Temple and Schur bounds for Cu₄ as a three-armed star

All 4 sites are Cu²⁺ (s = 1/2). H = Σ J Sᵢ·Sⱼ over 3 bonds (model values, cm⁻¹):
J = 70 on 1–4
J = 60 on 1–2, 1–3
Bound E(S), the lowest energy of total spin S, and find the ground state's spin.

Bounds are rounded outwards (lower ones down, upper ones up), and the squared elements w and the terms of Schur's sum are rounded up. Errors and differences come from the printed numbers.

With S(…) summing spins, H is H₀ = 60 S₁·S(2,3,4) plus V = 10 S₁·S₄. If S(2,4) and S(2,3,4) have spins a and b, H₀ has Kambe's levels ε = −30 b(b+1) + 30 S(S+1) − 22.5. Also 10 S₁·S₄ ≥ −10×(1/2)×(1/2 + 1) = −7.5.

By Weyl, a sector's nth level is at least its nth ε − 7.5; ρ is this bound for n = 2. Its first Kambe state has ⟨H⟩ = η ≥ E, where each bond of V adds J × projection factors × the dot product of the groups it joins. V's squared elements w to other states follow from 6j symbols, and only nonzero ones are listed. Temple gives E ≥ η − Σw/(ρ − η) if η < ρ. The Schur complement gives E ≥ L if L < ρ and Σ w/(ε − 7.5 − L) ≤ η − L.

S = 1, 3 multiplets: (a, b) = (1, 3/2) at ε = −75, (0, 1/2) at 15, (1, 1/2) at 15.
  η = −75 + 10×(1/3)×(−5/4) = −475/6, between −79.16667 and −79.16666, and ρ = 7.5.
  To (0, 1/2) at 15: w = 10²×1/6 < 16.667
  To (1, 1/2) at 15: w = 10²×1/18 < 5.5556
  Temple: E ≥ −79.16667 − 22.2226/86.66666 ≥ −79.424.
  Schur: L = −79.423 works, as 16.667/86.923 + 5.5556/86.923 ≤ 0.19175 + 0.06392 = 0.25567 ≤ 0.25633.

S = 0, 2 multiplets: (a, b) = (0, 1/2) at ε = −45, (1, 1/2) at −45.
  η = −45 + 0 = −45. The lowest ε is degenerate, so Weyl's E ≥ −52.5 stands.

Diagonalization certifies −79.4042 ≤ E(1) ≤ −79.4041. Errors from that upper end, relative to η − E ≈ −79.16666 + 79.4041 = 0.23744, with Schur and Ritz keeping the lowest Kambe states exactly:
  Weyl: ≥ −82.5 (1304%)
  Temple: ≥ −79.424 (8.4%)
  1 state: ≥ −79.423 (8.0%), ≤ −79.16666 (100%)
Second-order perturbation theory, −79.16666 − 16.667/90 − 5.5556/90 ≈ −79.4136, is too low by 4.0% of η − E.

For other spins Weyl gives E(2) ≥ 37.5 from (1, 3/2). So S = 1 is lowest, by between −52.5 + 79.4041 = 26.9041 and −45 + 79.4042 = 34.4042 cm⁻¹.